Jaynes–Cummings–Hubbard model on the body-centred cubic lattice at filling 2

Each site of the infinite body-centred cubic lattice holds any number of photons a, and one two-level atom with lowering operator σ, so that n = a†a + σ†σ counts excitations. A site has 8 neighbours.
H = −Σ_⟨ij⟩ K_ij + Σ u_i, with K_ij = a_i†a_j + h.c. and u = −50σ†σ − 100(a†σ + σ†a).
Bound e, the lowest energy per site at mean density ⟨n⟩ = 2.

Bounds and percentage ranges are rounded outwards (lower ends down, upper ends up), and the tail's coefficients down. Gaps and other percentages come from the printed numbers.

Anderson's bound writes H as a sum of overlapping cluster Hamiltonians h, each at least its lowest level. A chemical potential handles the density: replacing u by v = u + 42n shifts e by 84. Each h conserves N = Σ n, so small N can be diagonalized (levels at or near the minimum are rounded down, to certified floors). For the tail of large N, h is bounded by a sum of one-site floors, since ±K_ij ≤ n_i + n_j, and a tangent to the lower polariton, −25 − √(625 + 10000n), gives u ≥ −43245/332 − (2000/83)n.
A bond has h = −K₁₂ + (1/8)(v₁ + v₂). For N = 0…7 the lowest levels are 0, −11.148, −21.613, −22.763, −23.2348, −23.164, −22.698, −21.929. For whole n the floor is (411/332)n − 16.283 ≥ 1.2n − 16.283 on each end, so h ≥ 1.2N − 32.566, which is at least −22.966 from N = 8 on. So e ≥ −84 + 4 × (−23.2348) ≥ −176.940.

Trial states bound e from above. The best Gutzwiller product of one-site states that was found has probabilities P(0), P(1), … ≈ 0.001, 0.277, 0.486, 0.198, 0.035, 0.003, <0.001, … with |⟨a⟩| = 1.10 and |⟨σ⟩| = 0.38. From its unrounded amplitudes, on-site energy −165.7524 and hopping −9.6285 give e ≤ −175.380. Products of clusters of 2 sites, holding 1/8 of the bonds, give −175.388. Those of 3 sites, holding 1/6 of the bonds, give −175.391.

In the table, a cluster's bonds first have equal weights within a class, each with its share of its ends. Then each u, n and bond gets its own weight. The chemical potential is optimized for every entry. Sectors up to the listed N are certified one by one, on symmetric states, which hold the lowest level by Perron–Frobenius. Gaps from the reweighted bounds to −175.391 are relative to T = 9.63, the size of the hopping energy in the cluster product.
clusters | sites | N ≤ | states in the largest sector | e ≥ (equal) | e ≥ (reweighted) | gap | seconds
bonds | 2 | 18 | 37 | −176.940 | −176.940 | 16% | 0.06
pairs of adjacent bonds | 3 | 19 | 742 | −176.382 | −176.364 | 10% | 1
4-rings | 4, 4 | 16 | 1517 | −176.130 | −176.130 | 7.7% | 1

For the 4-rings, leaving the weights of n, of u or of the bonds unoptimized gives −176.130, −176.130 or −176.130. With all weights free, also making equivalent sites agree on every P(n) up to n = 5 adds nothing visible. Thus −176.130 ≤ e ≤ −175.391, and the Gutzwiller bound is too high by 0.11% to 7.8% of T.

With the hopping scaled by s, using reweighted 4-rings:
s | e ≥ | Gutzwiller e ≤
1/4 | −169.384 | −168.927
1/2 | −171.349 | −170.779
3/4 | −173.679 | −173.014
5/4 | −178.647 | −177.817
3/2 | −181.206 | −180.301
2 | −186.422 | −185.371
As e is concave in s, the true hopping energy at s = 1 is at least (−186.422 + 175.391)/1 = −11.031 and at most (−175.391 + 171.349)/0.5 = −8.084.